Boundary terms in a cluster bound for the spinless t–V model on a chain with four-rings, hexagons and five sites per cell at n = 1/5

Spinless fermions move on an infinite one-dimensional lattice with sites A, B, C, D and E in each cell. Each cell's bonds, with the far end's cell offset in brackets, are of four types:
  α: A–B
  β: A–C, B–D
  γ: C–E, E–D(1)
  δ: A–A(1), B–B(1)
Coordination numbers are 4 for A and B, and 2 for C, D and E.

  H = Σ_bonds [−t T_ij + V n_i n_j],

with T_ij = c†_i c_j + h.c. and n_i = c†_i c_i. Here t = 1 and V = 2. There are n = 1/5 fermions per site, or 1 per cell, and e is the ground-state energy per site.

Take the cluster A0 B0 C0 E0 B1 D1, with sites numbered 1 to 6 in that order. Sites are named by position, so B1 is site B of cell 1. Which equalities between the means of equivalent operators raise its lower bound on e most, starting from equal weights?

Bounds are rounded outwards (lower ones down, upper ones up). Gaps and percentages come from the printed numbers.

Averaging a ground state over the lattice's symmetries keeps its energy and gives equivalent terms equal means. The equivalent sites are A ~ B and C ~ D. So if a cluster operator h has the same total coefficient, for each type of term, as one cell of H − μ Σ n_i, then 5e − μ = ⟨h⟩, which is at least the lowest level λ of h over all sectors of particle number. Each bound has its own best μ, and a cluster's means refer to a mixture of the lowest states of h with the right density. The cluster has the bonds α 12, β 13 56, γ 34 46, δ 25. Equal weights give
  h = −(T_12 + T_13 + T_34 + T_46 + T_56) − 2 T_25 + 2(n_1 n_2 + n_1 n_3 + n_3 n_4 + n_4 n_6 + n_5 n_6) + 4 n_2 n_5 − μ[(2/3)(n_1 + n_2 + n_5) + (n_3 + n_4 + n_6)],
and e ≥ −0.5763 at μ ≈ −1.23. The largest sector has 20 states. Some of the means that should agree are (uncertified)
  T_13 0.201, T_56 0.293;
  T_34 0.296, T_46 0.140;
  n_1 0.112, n_2 0.416, n_5 0.413;
  n_3 0.158, n_6 0.074.

Upper bounds come from trial states. Uncorrelated sites, filled at random, have energy 0.112. A Hartree–Fock state with about equal densities on equivalent sites gives e ≤ −0.4051. Matrix-product states of bond dimension 16 and 40 give e ≤ −0.4117 and −0.4118. A gap is the distance from a lower bound to −0.4118, relative to the energy 0.112 + 0.4118 = 0.5238 gained over the uncorrelated sites.

If operators F and G are equivalent in the lattice, a multiple of F − G may be added to h, and the best one forces ⟨F⟩ = ⟨G⟩. For the five types of operator whose means disagree most, among simple ones on up to three orbitals, imposing just the most violated relation gives
  n_2 − n_1, with mean 0.304: e ≥ −0.5534;
  T_34 − T_46, with mean 0.156: e ≥ −0.5709;
  n_5 T_34 − n_1 T_46, with mean 0.125: e ≥ −0.5627;
  T_14 − T_45, with mean 0.095: e ≥ −0.5739;
  n_5 T_14 − n_1 T_45, with mean 0.093: e ≥ −0.5698.
Each step below makes such trials and keeps the best, reoptimizing all coefficients. An arrow is a translation, and ~ another symmetry.
step | F | G | their sites | ⟨F⟩, ⟨G⟩ before | both after | lower bound | its rise as a share of the starting gap
1 | n_2 | n_1 | B0 ~ A0 | 0.416, 0.112 | 0.282 | −0.5534 | 14%
2 | n_5 | n_2 | B1 → B0 | 0.430, 0.282 | 0.326 | −0.5460 | 4.5%
3 | T_34 | T_46 | C0 E0 ~ E0 D1 | 0.248, 0.074 | 0.157 | −0.5419 | 2.5%
4 | T_13 | T_56 | A0 C0 ~ B1 D1 | 0.394, 0.365 | 0.378 | −0.5416 | 0.2%
5 | T_16 | T_35 | A0 D1 ~ C0 B1 | 0.174, 0.133 | 0.150 | −0.5414 | 0.1%
6 | n_1 T_56 | n_5 T_13 | A0 B1 D1 ~ B1 A0 C0 | 0.117, 0.108 | 0.111 | −0.5412 | 0.1%
7 | n_6 T_15 | n_3 T_15 | D1 A0 B1 ~ C0 A0 B1 | 0.016, 0.010 | 0.014 | −0.5410 | 0.1%
8 | n_1 T_46 | n_5 T_34 | A0 E0 D1 ~ B1 C0 E0 | 0.051, 0.044 | 0.047 | −0.5409 | 0.1%
9 | n_1 T_45 | n_5 T_14 | A0 E0 B1 ~ B1 A0 E0 | 0.041, 0.037 | 0.039 | −0.5408 | 0.1%

Steps 5, 6, 7, 8 and 9 bring in operators that h did not contain. Rounded to three decimals, the final certificate, at μ = −1.032, adds to h
  0.944(n_2 − n_1) + 0.684(n_5 − n_2) + 0.191(T_34 − T_46) + 0.255(T_13 − T_56) + 0.263(T_16 − T_35) + 0.317(n_1 T_56 − n_5 T_13) + 0.425(n_6 T_15 − n_3 T_15) + 0.183(n_1 T_46 − n_5 T_34) + 0.077(n_1 T_45 − n_5 T_14).
With 0, 1, 2, … fermions the lowest levels are about 0.00, −1.672, −1.672, −0.83, 3.57, 9.76, 19.16. The proved minimum gives e ≥ [−1.6720 − 1.032]/5 = −0.5408.

Optimizing the weights of H's terms imposes 7 relations and gives −0.5415. Whole families add to that:
family | more relations | lower bound | share of that gap closed
+ n_k T_ij | 14 | −0.5412 | 0.2%
+ T_ij | 2 | −0.5413 | 0.2%
+ the families on up to two orbitals together | 4 | −0.5410 | 0.4%
+ the families on up to three orbitals together | 22 | −0.5408 | 0.5%
The single families' largest mismatches at the optimized weights are n_5 T_16 −0.002 against n_1 T_35 −0.014; T_16 0.173 against T_35 0.135.
The families n_i n_j and n_k n_i n_j, with six relations in all, gain next to nothing alone and have no row. The last row took <0.1 s from a warm start, and the nine chosen relations reach 100% of its gain over their starting point.

The gap 0.1290 of the best bound splits among the terms of H by the difference of their uncertified means:
term | coefficient per site | mean in the bound | in the best trial state | part of the gap
T_ij on α bonds | −0.2 | 0.4907 | 0.3099 | 0.0362
n_i n_j on α bonds | 0.4 | 0.0237 | 0.0022 | −0.0086
T_ij on β bonds | −0.4 | 0.3723 | 0.2597 | 0.0450
n_i n_j on β bonds | 0.8 | 0.0027 | 0.0080 | 0.0042
T_ij on γ bonds | −0.4 | 0.1627 | 0.4474 | −0.1139
n_i n_j on γ bonds | 0.8 | 0.0016 | 0.0011 | −0.0004
T_ij on δ bonds | −0.4 | 0.6080 | 0.2093 | 0.1595
n_i n_j on δ bonds | 0.8 | 0.0021 | 0.0107 | 0.0069
These approximate parts add up to 0.1289.

Result: −0.5408 ≤ e ≤ −0.4118, a gap of 25%. The lower bound comes from step 9, as worked above. The best mean-field energy found, −0.4051, is too high by 0.0067 to 0.1357.